Replacing the long-range repulsion in an 11-dot piece of the triangular lattice by a short-range lower bound

The dots, with one orbital each, lie on a triangular grid:

       1
 2   3   4   5   6
   7       8   9  10
            11

The 17 nearest-neighbour bonds are 2–3–4–5–6, 8–9–10, 1–3, 1–4, 2–7, 3–7, 4–8, 5–8, 5–9, 6–9, 6–10, 8–11 and 9–11. The Hamiltonian is H = −t Σ hᵢⱼ + U Σ nᵢ↑nᵢ↓ + Σ Vᵢⱼnᵢnⱼ, where hᵢⱼ = Σσ (c†ᵢσ cⱼσ + h.c.) hops along a bond. Here t = 1 and U = 20, so energies are in units of t. The last sum has each pair of dots once. At r spacings apart, Vᵢⱼ is 4/r rounded to 0.01.

E₀ is the lowest energy of this finite extended Hubbard model with three electrons. How much of the repulsion can a short-range model keep, while staying below it as an operator?

Bounds are rounded outwards (lower ones down, upper ones up), and the uniform repulsion W is rounded down. Errors come from the printed numbers.

Up to one-body terms the repulsion is ½Σᵢⱼ Vᵢⱼnᵢnⱼ, with Vᵢᵢ = U. Some of its rows are:
dot 1: 20.00, 2.31, 4.00, 4.00, 2.31, 1.51, 2.00, 2.00, 1.51, 1.15, 1.33
dot 2: 2.31, 20.00, 4.00, 2.00, 1.33, 1.00, 4.00, 1.51, 1.11, 0.87, 1.15
dot 3: 4.00, 4.00, 20.00, 4.00, 2.00, 1.33, 4.00, 2.31, 1.51, 1.11, 1.51
dot 4: 4.00, 2.00, 4.00, 20.00, 4.00, 2.00, 2.31, 4.00, 2.31, 1.51, 2.00
dot 5: 2.31, 1.33, 2.00, 4.00, 20.00, 4.00, 1.51, 4.00, 4.00, 2.31, 2.31
dot 6: 1.51, 1.00, 1.33, 2.00, 4.00, 20.00, 1.11, 2.31, 4.00, 4.00, 2.00

Put xᵢ = nᵢ − ρᵢ, with ρ = (0.1, 0.39, 0.27, 0.2, 0.27, 0.33, 0.29, 0.29, 0.32, 0.33, 0.21) rounded from the density of H's numerical ground state, so that Σxᵢ = 0; all eigenvalues below are on such neutral vectors. If V − W is positive semidefinite on them, dropping ½x·(V − W)x can only lower the energy. This is Onsager's argument, and it leaves the repulsion W and a one-body potential. The simpler model's ground state, tried in the full H, also gives an upper bound. A uniform on-site W can be as large as V's least eigenvalue, 14.533, whose charge pattern is (0.06, −0.13, 0.35, −0.58, 0.46, −0.19, −0.08, 0.23, −0.40, 0.24, 0.04). With W = 14.53, the dropped term's mean in H's numerical ground state is spread over V's eigenvectors as follows.

eigenvalue v | ⟨x²⟩ along it | ½(v − 14.53)⟨x²⟩
14.533 | 0.2652 | 0.0004
14.949 | 0.2708 | 0.057
15.246 | 0.2661 | 0.095
15.299 | 0.2447 | 0.094
15.831 | 0.3051 | 0.198
16.198 | 0.2813 | 0.235
17.640 | 0.1824 | 0.284
19.516 | 0.1570 | 0.391
20.405 | 0.1240 | 0.364
26.258 | 0.0433 | 0.254

A small semidefinite program then chooses, for each of two ranges, a W that is positive semidefinite on neutral vectors and makes that mean nearly least, and V − W ⪰ 0 is checked exactly after rounding. The table has each entry where some W isn't 0.

dot or pair | V | W on-site | W up to one bond
1 | 20.00 | 15.50 | 16.74
2 | 20.00 | 16.00 | 17.75
3 | 20.00 | 14.72 | 17.08
4 | 20.00 | 13.80 | 16.78
5 | 20.00 | 13.68 | 16.69
6 | 20.00 | 15.61 | 17.98
7 | 20.00 | 15.71 | 17.74
8 | 20.00 | 15.04 | 16.61
9 | 20.00 | 14.77 | 17.28
10 | 20.00 | 15.12 | 17.42
11 | 20.00 | 15.66 | 17.58
1–3 | 4.00 | 0 | 1.38
1–4 | 4.00 | 0 | 1.52
2–3 | 4.00 | 0 | 1.66
2–7 | 4.00 | 0 | 1.96
3–4 | 4.00 | 0 | 1.32
3–7 | 4.00 | 0 | 1.57
4–5 | 4.00 | 0 | 1.28
4–8 | 4.00 | 0 | 0.88
5–6 | 4.00 | 0 | 1.54
5–8 | 4.00 | 0 | 0.97
5–9 | 4.00 | 0 | 1.26
6–9 | 4.00 | 0 | 1.67
6–10 | 4.00 | 0 | 1.97
8–9 | 4.00 | 0 | 1.28
8–11 | 4.00 | 0 | 1.64
9–10 | 4.00 | 0 | 1.66
9–11 | 4.00 | 0 | 1.66

Each interacting model's energy is certified by Cholesky factorization in every spin sector, in about 0.06 s. The best determinant found gives −1.546, which is 0.636 above the last row's upper bound. Errors are measured from that bound, as shares of this correlation energy.

W | largest eigenvalue of V − W | dropped term's mean in H's state | Σ⟨nᵢ↑nᵢ↓⟩ in the simpler model | E₀ ≥ | E₀ ≤ | lower bound's error
none (Hartree) | 26.26 | 17.519 | 0.65 | −24.299 | 12.399 | 3478%
uniform on-site | 11.73 | 1.972 | 0.01 | −4.468 | −1.633 | 359%
on-site | 11.05 | 1.396 | 0.02 | −3.848 | −1.739 | 262%
up to one bond | 4.78 | 0.396 | 0.01 | −2.620 | −2.125 | 69%
all of V | 0.00 | 0.000 | 0.01 | −2.183 | −2.182 | –

Cutting V off in the fluctuations x, while keeping the one-body potential, isn't safe. Taking U alone or U and the bonds' Vᵢⱼ as W leaves least eigenvalues of −5.47 and −5.67 in V − W, and gives energies of about 1.545 and −1.961, both above E₀.